Bounding H² instead of H: five Pauli strings on two qubits

Each site has a spin ½ with Pauli matrices X, Y, Z, and a string is a product of these. Enclose the lowest eigenvalue E₀ of
  (a) H = 3X₁X₂ + 4Z₁X₂ − Y₁X₂ − Z₁Z₂ − 4Z₁Y₂
  (b) H = −X₁X₂ + Z₁X₂ + Y₁X₂ + 2Z₁Z₂ + 2Z₁Y₂
  (c) H = X₁X₂ − Z₁X₂ + Y₁X₂ − Z₁Z₂ − Z₁Y₂
  (d) H = X₁X₂ − Z₁X₂ + Y₁X₂ + 4Z₁Z₂ + 4Z₁Y₂

Bounds are rounded outwards (lower ones down, upper ones up). Percentages come from the rounded numbers as printed.

(a) A sum Σ aP of mutually anticommuting strings squares to Σ a², so it is at least −√(Σ a²). Splitting the terms into such groups,
  3X₁X₂ − Y₁X₂ ≥ −√(9 + 1) = −√10
  4Z₁X₂ − Z₁Z₂ − 4Z₁Y₂ ≥ −√(16 + 1 + 16) = −√33
and E₀ ≥ −√10 − √33 ≥ −8.9069.

In H², only commuting pairs leave cross terms:
  2(3X₁X₂)(−Z₁Z₂) = 6Y₁Y₂
  2(3X₁X₂)(−4Z₁Y₂) = −24Y₁Z₂
  2(−Y₁X₂)(−Z₁Z₂) = 2X₁Y₂
  2(−Y₁X₂)(−4Z₁Y₂) = −8X₁Z₂
So H² = 43 + 6Y₁Y₂ − 24Y₁Z₂ + 2X₁Y₂ − 8X₁Z₂.

Grouping again,
  −8X₁Z₂ − 24Y₁Z₂ ≤ √(64 + 576) = 8√10
  2X₁Y₂ + 6Y₁Y₂ ≤ √(4 + 36) = 2√10
Thus H² ≤ 43 + 10√10 and E₀ ≥ −8.6385.

Squaring once more helps. B = H² − 43 has B² = 680,
so B ≤ 2√170 and E₀ ≥ −8.3113.

For an upper bound, take the state (unnormalized, with Z = 1 on ↑):
  3|↑↑⟩ + (−1 + 2i)|↑↓⟩ + (−1 − 2i)|↓↑⟩ − 3|↓↓⟩ on sites 1 and 2, with ⟨X₁X₂⟩ = −6/7, ⟨Y₁X₂⟩ = ⟨Z₁Z₂⟩ = 2/7, ⟨Z₁X₂⟩ = −3/7, ⟨Z₁Y₂⟩ = 6/7
This gives ⟨H⟩ = 3·(−6/7) + 4·(−3/7) − 2/7 − 2/7 − 4·(6/7) = −58/7 ≤ −8.2857.

Hence −8.3113 ≤ E₀ ≤ −8.2857, a gap of 0.31% of the trial energy's depth below the spectrum's mean (at 0). Numerically (uncertified) E₀ ≈ −8.3112, so the upper bound has over 99% of the slack.

(b) Grouping the terms,
  −X₁X₂ + Y₁X₂ ≥ −√(1 + 1) = −√2
  Z₁X₂ + 2Z₁Z₂ + 2Z₁Y₂ ≥ −√(1 + 4 + 4) = −3
and E₀ ≥ −3 − √2 ≥ −4.4143.

The cross terms are
  2(−X₁X₂)(2Z₁Z₂) = 4Y₁Y₂
  2(−X₁X₂)(2Z₁Y₂) = −4Y₁Z₂
  2(Y₁X₂)(2Z₁Z₂) = 4X₁Y₂
  2(Y₁X₂)(2Z₁Y₂) = −4X₁Z₂
So H² = 11 + 4Y₁Y₂ − 4Y₁Z₂ + 4X₁Y₂ − 4X₁Z₂.

Grouping again,
  −4X₁Z₂ − 4Y₁Z₂ ≤ √(16 + 16) = 4√2
  4X₁Y₂ + 4Y₁Y₂ ≤ √(16 + 16) = 4√2
Thus H² ≤ 11 + 8√2 and E₀ ≥ −4.7238.

Squaring once more helps. B = H² − 11 has B² = 64,
so B ≤ 8 and E₀ ≥ −√19 ≥ −4.3589.

For an upper bound, take the state:
  (1 − 2i)|↑↑⟩ − 5|↑↓⟩ + (−4 + 3i)|↓↑⟩ + (−2 − i)|↓↓⟩ on sites 1 and 2, with ⟨X₁X₂⟩ = 2/3, ⟨Y₁X₂⟩ = ⟨Z₁Y₂⟩ = ⟨Z₁Z₂⟩ = −2/3, ⟨Z₁X₂⟩ = −1/3
This gives ⟨H⟩ = −2/3 − 1/3 − 2/3 + 2·(−2/3) + 2·(−2/3) = −13/3 ≤ −4.3333.

Hence −4.3589 ≤ E₀ ≤ −4.3333, a gap of 0.59% of the trial energy's depth below the spectrum's mean (at 0). Numerically E₀ ≈ −4.358899, so the upper bound has all of the slack, but for rounding.

(c) Grouping the terms,
  X₁X₂ − Z₁X₂ + Y₁X₂ ≥ −√(1 + 1 + 1) = −√3
  −Z₁Z₂ − Z₁Y₂ ≥ −√(1 + 1) = −√2
and E₀ ≥ −√2 − √3 ≥ −3.1463.

The cross terms are
  2(X₁X₂)(−Z₁Z₂) = 2Y₁Y₂
  2(X₁X₂)(−Z₁Y₂) = −2Y₁Z₂
  2(Y₁X₂)(−Z₁Z₂) = −2X₁Y₂
  2(Y₁X₂)(−Z₁Y₂) = 2X₁Z₂
So H² = 5 + 2Y₁Y₂ − 2Y₁Z₂ − 2X₁Y₂ + 2X₁Z₂.

Grouping again,
  2X₁Z₂ − 2Y₁Z₂ ≤ √(4 + 4) = 2√2
  −2X₁Y₂ + 2Y₁Y₂ ≤ √(4 + 4) = 2√2
Thus H² ≤ 5 + 4√2 and E₀ ≥ −3.2645.

Squaring once more helps. B = H² − 5 has B² = 16,
so B ≤ 4 and E₀ ≥ −3.

For an upper bound, take the state:
  5|↑↑⟩ + (1 + 2i)|↑↓⟩ + (2 − i)|↓↑⟩ + (−4 − 3i)|↓↓⟩ on sites 1 and 2, with ⟨X₁X₂⟩ = ⟨Y₁X₂⟩ = −2/3, ⟨Z₁X₂⟩ = 1/3, ⟨Z₁Y₂⟩ = ⟨Z₁Z₂⟩ = 2/3
This gives ⟨H⟩ = −2/3 − 1/3 − 2/3 − 2/3 − 2/3 = −3. The bounds meet, so E₀ = −3.

(d) Grouping the terms,
  X₁X₂ + Y₁X₂ ≥ −√(1 + 1) = −√2
  −Z₁X₂ + 4Z₁Z₂ + 4Z₁Y₂ ≥ −√(1 + 16 + 16) = −√33
and E₀ ≥ −√2 − √33 ≥ −7.1588.

The cross terms are
  2(X₁X₂)(4Z₁Z₂) = −8Y₁Y₂
  2(X₁X₂)(4Z₁Y₂) = 8Y₁Z₂
  2(Y₁X₂)(4Z₁Z₂) = 8X₁Y₂
  2(Y₁X₂)(4Z₁Y₂) = −8X₁Z₂
So H² = 35 − 8Y₁Y₂ + 8Y₁Z₂ + 8X₁Y₂ − 8X₁Z₂.

Grouping again,
  −8X₁Z₂ + 8Y₁Z₂ ≤ √(64 + 64) = 8√2
  8X₁Y₂ − 8Y₁Y₂ ≤ √(64 + 64) = 8√2
Thus H² ≤ 35 + 16√2 and E₀ ≥ −7.5913.

Squaring once more helps. B = H² − 35 has B² = 256,
so B ≤ 16 and E₀ ≥ −√51 ≥ −7.1415.

For an upper bound, take the state:
  (1 + 3i)|↑↑⟩ + 7|↑↓⟩ + (−5 − 5i)|↓↑⟩ + (2 − 2i)|↓↓⟩ on sites 1 and 2, with ⟨X₁X₂⟩ = −2/3, ⟨Y₁X₂⟩ = −86/117, ⟨Z₁X₂⟩ = 14/117, ⟨Z₁Y₂⟩ = −82/117, ⟨Z₁Z₂⟩ = −9/13
This gives ⟨H⟩ = −2/3 − 14/117 − 86/117 + 4·(−9/13) + 4·(−82/117) = −830/117 ≤ −7.0940.

Hence −7.1415 ≤ E₀ ≤ −7.0940, a gap of 0.67% of the trial energy's depth below the spectrum's mean (at 0). Numerically E₀ ≈ −7.1414, so the upper bound has all of the slack, but for rounding.